Two-dimensional He₂³⁺ at a bond length of 1.5: a lower bound from the local energy, built term by term

An electron moves in the xz plane around two fixed nuclei on the z axis: A, of charge 2, at z = −0.75, and B, of charge 2, at z = 0.75. Its distances are a from A and b from B. E is the ground-state energy. In atomic units, without the constant Coulomb energy between A and B,
  H = −∇²/2 + V, with V = −2/a − 2/b.
A large variational calculation gives E ≈ −9.44188 (computed), and the continuum starts at 0. The task is to prove a lower bound without a basis set.

The configurations are |a − b| ≤ 1.5 ≤ a + b. Let c = (a² + b² − 2.25)/(2ab), the cosine of the angle between the directions to A and B. The lowest state is unique and has no nodes, so it is a function of a and b that is symmetric in a and b. With Δ = ∇²,
  |∇a|² = 1, |∇b|² = 1, ∇a·∇b = c, Δa = 1/a, Δb = 1/b.

The local energy of φ = exp(−S) is
  W = Hφ/φ = V + ΔS/2 − |∇S|²/2.
For any state ψ of this form, integration by parts gives ⟨ψ|H − W|ψ⟩ = ∫|∇ψ − ψ∇φ/φ|²/2 ≥ 0, so E ≥ inf W (Barta's inequality). Here S must be finite inside the region. It may have cusps, but no kink across a line, which would add a delta function to W. W is concave in the coefficients of S, so optimizing them is a convex problem with one constraint for each configuration, and only a few constraints are active. Adding a multiple of f to S changes W at the rate Δf/2 − ∇S·∇f. It can raise the best bound by at most its coefficient times the sum of these rates, weighted by the active constraints' Lagrange multipliers. Limits are for ε → 0⁺. Where W diverges, the constraint is that its leading coefficient is not negative, and the rates are those of that coefficient. The rates use the printed coefficients. Multipliers and optimized values are only computed. The multipliers add up to 1, apart from those where W diverges, and negligible ones are left out. “Proved” means that W ≥ the bound, with its denominators cleared, was verified rigorously for all configurations by Bernstein subdivision. Proved bounds are rounded down, and the gaps and their percentages come from the bounds and E as printed.

Start with S = α(a + b), for which
  W = (α − 4)/(2a) + (α − 4)/(2b) − α² − α²c.
With α = 4, E ≥ −32 is proved, which leaves a gap of 23 to the computed E.
At the optimum, the active constraints are:
  (1) a = 1.7, b = 0.2 (on the axis, on the side of B): W = −2α² + 95α/34 − 190/17, multiplier 1
  (2) a = 1.5 + ε, b = ε (at B): εW → α/2 − 2, multiplier 26
Constraint (1) lies on a = 1.5 + b, where
  W = (α − 4)/(2b) − 2α² + (α − 4)/(3 + 2b).

Each new term comes from a scan of simple ones, with constants sized from the variational wave function. Every candidate in turn is added, with all the coefficients roughly optimized, and one is picked by how much of the gap it closes, with a penalty for a long Δf. The other candidates shown are sampled afterwards, favouring those that gain, but leaving out any that beat it or nearly tie. Pairs of the candidates shown are tried too, though some may be skipped. A pair is kept only if it looks clearly better than those tried that include the term picked and have no tiny coefficient. The search also tries dropping a term that it added earlier, or changing any constant in it. These tries are reported only when they are adopted.

Round 1. About 35 candidates are tried for a term βf, including these:
  f = ab, Δf = a/b + b/a + 2c. It makes ε²W → −2β² at a = 1/ε + 1.5, b = 1/ε, so β = 0.
  f = ln(0.5 + (a − b)²), Δf = (9 − 26a² + 52ab − 26b²)/(ab(1 + 2a² − 4ab + 2b²)²).
  f = ln(2 + (a − b)²), Δf = (18 − 25a² + 50ab − 25b²)/(2ab(2 + a² − 2ab + b²)²).
  f = a²/(3 + a) + b²/(3 + b), Δf = 4/(3 + a) − 5a/(3 + a)² + 2a²/(3 + a)³ + 4/(3 + b) − 5b/(3 + b)² + 2b²/(3 + b)³.
The rates are left out, because not all their weighted sums are reliable.
With all the coefficients optimized again:
  f | best β | bound
  ln(0.5 + (a − b)²) | −1.4 | −13.2
  ln(2 + (a − b)²) | −2.8 | −9.7
  a²/(3 + a) + b²/(3 + b) | −6.9 | −13.5
Keep ln(2 + (a − b)²), so that S = α(a + b) + β ln(2 + (a − b)²).
With β = −2.751 and α = 2.06, E ≥ −9.73 is proved, which leaves a gap of 0.29.
At the optimum, the active constraints are:
  (1) a = 1.265, b = 0.361 (on the side of B): multiplier 0.61
  (2) a = 1.563, b = 0.063 (on the axis, on the side of B): multiplier 0.39

Round 2. About 35 candidates are tried for a term γf, including these:
  f = (a − b)²/(2 + (a − b)²), Δf = (18 − 43a² + 86ab − 43b² + 8a⁴ − 32a³b + 48a²b² − 32ab³ + 8b⁴)/(ab(2 + a² − 2ab + b²)³).
  f = (a − b)⁶, Δf = 6(a − b)⁵/a − 6(a − b)⁵/b + 60(1 − c)(a − b)⁴.
  f = ab. It makes ε²W → −2γ² at a = 1/ε + 1.5, b = 1/ε, so γ = 0.
  f = (a − b)², Δf = 8 − 2a/b − 2b/a − 4c.
With all the coefficients optimized again:
  f | rates at (1), (2) | weighted sum | best γ | bound
  (a − b)²/(2 + (a − b)²) | 1.9, −2.5 | 0.18 | 0.69 | −9.639
  (a − b)⁶ | 48, −350 | −110 | −0.0018 | −9.551
  (a − b)² | 11.4, −22.8 | −1.9 | −0.11 | −9.594
Keep (a − b)⁶, so that S = α(a + b) + β ln(2 + (a − b)²) + γ(a − b)⁶.
With γ = −0.0018, β = −2.668 and α = 2.04, E ≥ −9.554 is proved, which leaves a gap of 0.11.
At the optimum, the active constraints are:
  (1) a = 1.542, b = 0.086 (on the side of B): multiplier 0.54
  (2) a = 1.34, b = 0.29 (on the side of B): multiplier 0.46

Round 3. About 30 candidates are tried for a term δf, including these:
  f = (a − b)²/(0.5 + (a − b)²), Δf = (9 − 62a² + 124ab − 62b² + 16a⁴ − 64a³b + 96a²b² − 64ab³ + 16b⁴)/(ab(1 + 2a² − 4ab + 2b²)³).
  f = ln(0.5 + (a − b)²).
  f = ln(0.5 + a + b), Δf = (9 + 2a + 2b)/(ab(1 + 2a + 2b)²).
  f = a² + b², Δf = 8. It makes ε²W → −8δ² at a = 1/ε + 1.5, b = 1/ε, so δ = 0.
  f = a²/(3 + a) + b²/(3 + b).
With all the coefficients optimized again:
  f | rates at (1), (2) | weighted sum | best δ | bound
  (a − b)²/(0.5 + (a − b)²) | −0.92, 0.64 | −0.20 | −0.21 | −9.513
  ln(0.5 + (a − b)²) | −4.2, 4.6 | −0.15 | −0.21 | −9.528
  ln(0.5 + a + b) | −0.34, −0.13 | −0.24 | −0.19 | −9.509
  a²/(3 + a) + b²/(3 + b) | −0.51, 1.1 | 0.23 | 0.14 | −9.528
Keep ln(0.5 + a + b), so that S = α(a + b) + β ln(2 + (a − b)²) + γ(a − b)⁶ + δ ln(0.5 + a + b).
With δ = −0.19, γ = −0.0018, β = −2.66 and α = 2.137, E ≥ −9.511 is proved, which leaves a gap of 0.069.
At the optimum, the active constraints are:
  (1) a = 1.648, b = 0.194 (on the side of B): multiplier 0.58
  (2) a = 1.275, b = 0.225 (between A and B, on the side of B): multiplier 0.34
  (3) a = 1.478, b = 0.022 (between A and B, on the side of B): multiplier 0.08
Constraint (2) lies on a = 0.75 + 0.5ℓ, b = 0.75 − 0.5ℓ for some ℓ, where
  W = 60γℓ⁴ + 4β/(2 + ℓ²) + 4βℓ/((2 + ℓ²)(3 + 2ℓ)) − 4βℓ/((2 + ℓ²)(3 − 2ℓ)) − 8βℓ²/(2 + ℓ²)² + (2α + δ − 8)/(3 + 2ℓ) + 12γℓ⁵/(3 + 2ℓ) + (2α + δ − 8)/(3 − 2ℓ) − 12γℓ⁵/(3 − 2ℓ) − (12γℓ⁵ + 4βℓ/(2 + ℓ²))²/2.

Round 4. About 25 candidates are tried for a term ηf, including these:
  f = a/(3 + a) + b/(3 + b), Δf = 1/(a(3 + a)) − 3/(3 + a)² + 2a/(3 + a)³ + 1/(b(3 + b)) − 3/(3 + b)² + 2b/(3 + b)³.
  f = 1/(a² + b²), Δf = −2(9 − 4a² − 4b²)/(a² + b²)³.
  f = (a − b)²/(0.5 + (a − b)²).
  f = ln(0.5 + (a − b)²).
With all the coefficients optimized again:
  f | rates at (1), (2), (3) | weighted sum | best η | bound
  a/(3 + a) + b/(3 + b) | −0.977, 0.127, 6.68 | 0.011 | no gain (meaning under about 1% of what is left to gain)
  1/(a² + b²) | 1.7, −3.2, −2.4 | −0.29 | no gain
  (a − b)²/(0.5 + (a − b)²) | −0.38, 0.85, −3.7 | −0.23 | −0.21 | −9.471
  ln(0.5 + (a − b)²) | −1.7, 6.2, −17 | −0.24 | −0.21 | −9.486
Keep (a − b)²/(0.5 + (a − b)²), so that S = α(a + b) + β ln(2 + (a − b)²) + γ(a − b)⁶ + δ ln(0.5 + a + b) + η(a − b)²/(0.5 + (a − b)²).
With η = −0.209, δ = −0.19, γ = −0.0021, β = −2.5907 and α = 2.1318, E ≥ −9.472 is proved, which leaves a gap of 0.030.
The search went further, but those steps are left out, as each gained little or was not proved.

In all, S = 2.1318(a + b) − 2.5907 ln(2 + (a − b)²) − 0.0021(a − b)⁶ − 0.19 ln(0.5 + a + b) − 0.209(a − b)²/(0.5 + (a − b)²)
gives E ≥ −9.472. The gap is 0.13% of the first one, and 0.32% of the binding energy. Optimized, all the terms give −9.471, and leaving out one that was added earlier would give:
  without ln(2 + (a − b)²): −13.2
  without (a − b)⁶: −9.67
  without ln(0.5 + a + b): −9.513